The 5gγ level of LiH³⁺ at R = 10 bohr

An electron in ℝ³ has H = −½Δ − 3/r_A − 1/r_B in atomic units, with A and B fixed 10 apart. In ξ = (r_A+r_B)/10 and η = (r_B−r_A)/10, 5gγ has axial angular momentum m = 4, no node in ξ and no node in η. We enclose the 5gγ eigenvalue E.

Bounds are rounded outwards (lower ones down, upper ones up). Gaps and percentages come from the printed numbers, unless stated otherwise.

At R = 0 the level is the 5g state of charge 4, at −8/25. At large R, 5gγ becomes A's n = 5 parabolic state with n₁ = 0, n₂ = 0, at −9/50.

With E = −(1/50)p², 2r_Ar_B(H−E) splits into
X = −∂(ξ²−1)∂ + 16/(ξ²−1) + p²(ξ²−1) − 40ξ on ξ > 1 and Y = −∂(1−η²)∂ + 16/(1−η²) + p²(1−η²) − 20η on |η| < 1.
Let α be X's lowest eigenvalue, and β Y's lowest. Both grow with p, and they cancel at the p of 5gγ. So any p and λ with α ≥ λ ≥ −β prove E ≥ −(1/50)p², and the reverse inequalities prove the reverse.

For a lower bound take p = 3.62 and λ = −27.2, and put ν = 40/2p = 1000/181 and x = 7.24(ξ−1). Expand in Laguerre functions, f = x² e^(−x/2) Σ cₖLₖ⁽⁴⁾(x), whose squared norms go as the binomials C(k+4,4). X is the diagonal 14.48(k+5/2) − ν(ν−1) − 40, plus D†D with D = x d/dx + x/2 − 819/181, minus 57.92/(x+14.48). D†D is a sum of squares that link neighbouring k. The last term is −4 plus more squares, since f²x/(x+14.48) is the minimum of (f−d)² + xd²/14.48 over a second series d with coefficients dₖ. Dropping the squares that reach k ≥ 3 can only lower X + 27.2. It leaves a diagonal tail ≥ 37.8 and this form, exact in the proof and rounded here:
−5.599c₀² + 44.40c₁² + 350.4c₂² + (2.525c₀ + 5c₁)² + 5(1.525c₁ + 6c₂)² + 4(c₀ − d₀)² + 20(c₁ − d₁)² + 60(c₂ − d₂)² + 1.381(d₀ − d₁)² + 8.287(d₁ − d₂)².
Gaussian elimination, here and below on the exact form, gives the pivots 5.38 (d₀), 1.80 (c₀), 28.7 (d₁), 6.90 (c₁), 63.9 (d₂), 267 (c₂). Each negative one counts an eigenvalue under λ, and with no negative pivot, α ≥ −27.2.

On series Σ (2l+1)uₗPₗ⁽⁴⁾(η) of associated Legendre functions, Y − 27.2 has the form Σ C(l+4,8)[(2l+1)(l²+l−47.2)uₗ² + 20(l+5)(uₗ−uₗ₊₁)² + 13.1044(l+5)(l+6)(uₗ−uₗ₊₂)²/(2l+3)]. Dropping the squares that reach l ≥ 10 leaves a tail ≥ 62.8 and this symmetric 6×6 band matrix:
l | diagonal | to l+1 | to l+2 | pivot
4 | 42.42 | −180 | −107.2 | 42.4
5 | 1275 | −1800 | −998.0 | 511
6 | 13955 | −9900 | −5189 | 3739
7 | 92120 | −39600 | −19842 | 35470
8 | 382181 | −128700 | – | 275340
9 | 1.195×10⁶ | – | – | 1.09×10⁶
With no negative pivot, β ≥ 27.2 and E ≥ −(1/50)(3.62)² ≥ −0.2621.

For an upper bound keep every square, but set the coefficients with k ≥ 3 or l ≥ 10 to zero, which can only raise α and β. At p = 3.6, λ = −27.5 and ν = 50/9, X + 27.5 gives
−5.809c₀² + 42.96c₁² + 344.9c₂² + (2.556c₀ + 5c₁)² + 5(1.556c₁ + 6c₂)² + 15(0.5556c₂)² + 4(c₀ − d₀)² + 20(c₁ − d₁)² + 60(c₂ − d₂)² + 1.389(d₀ − d₁)² + 8.333(d₁ − d₂)² + 29.17d₂²,
which is about −388 at (d₀, c₀, d₁, c₁, d₂, c₂) = (72, 100, −6, −15, 0, 1), so α < −27.5. Y − 27.5 gives Σ C(l+4,8)[(2l+1)(l²+l−47.5)uₗ² + 20(l+5)(uₗ−uₗ₊₁)² + 12.96(l+5)(l+6)(uₗ−uₗ₊₂)²/(2l+3)], which is about −23445 at (u₄, u₅, u₆, u₇, u₈, u₉) = (100, 21, 4, 1, 0, 0). So β < 27.5 and E < −0.2592.

Keeping N Laguerre and L Legendre terms, and tuning p, gives these bounds on E. The spreads are the distances between the two bounds on α, and on β, at the true p.
N | L | α spread | β spread | lower | upper | gap/(−E) | time
0 | 0 | – | – | −0.584 | none | – | 6 ms
2 | 2 | 0.3 | 20 | −0.444 | −0.253 | 73% | 7 ms
2 | 4 | 0.3 | 2 | −0.274 | −0.260 | 5.4% | 7 ms
3 | 6 | 0.0006 | 0.008 | −0.261010 | −0.260958 | 0.020% | 8 ms
3 | 8 | 0.0006 | 2×10⁻⁵ | −0.2609635 | −0.2609598 | 0.0014% | 7 ms
4 | 8 | 7×10⁻⁷ | 2×10⁻⁵ | −0.26096093 | −0.26096080 | 5.0×10⁻⁵% | 7 ms
4 | 10 | 7×10⁻⁷ | 2×10⁻⁸ | −0.2609608126 | −0.2609608085 | 1.6×10⁻⁶% | 8 ms
The first row, with no squares, solves 10p + 20/p − 400/p² = 44. With long cuts but one whole group of squares omitted, the bound is −0.359 without 20(1−η) (38% too low), −0.352 without p²(1−η²) (35% too low), −0.285 without D†D (9.2% too low) and −0.2677 without the differences of the dₖ (2.6% too low).

Uncertified, the eigenfunctions of X and Y for 5gγ have ⟨ξ⟩ = 1.911, ⟨ξ²⟩ = 3.804, ⟨η⟩ = 0.384 and ⟨η²⟩ = 0.212. So ⟨1/r_A⟩ = (1/5)(1.911 + 0.384)/(3.804 − 0.212) = 0.128, ⟨1/r_B⟩ = (1/5)(1.911 − 0.384)/(3.804 − 0.212) = 0.0850. Their unrounded values give ⟨−½Δ⟩ = 0.208 and, by the virial theorem, dE/dR = 0.0053.

Changing the number of ξ nodes from 0, cuts that reach a gap of 0.01% before rounding give:
level | ξ, η nodes | p | N | L | E
5gγ | 0, 0 | 3.6 | 3 | 7 | [−0.26097, −0.26095]
6gγ | 1, 0 | 3.1 | 4 | 7 | [−0.18778, −0.18776]
7gγ | 2, 0 | 2.7 | 6 | 6 | [−0.14147, −0.14146]
8gγ | 3, 0 | 2.3 | 7 | 6 | [−0.11035, −0.11034]
9gγ | 4, 0 | 2.1 | 10 | 6 | [−0.088440, −0.088438]
Written as −16/(2(n−δ)²), their midpoints have the quantum defects δ ≈ −0.537, −0.527, −0.520, −0.515 and −0.511.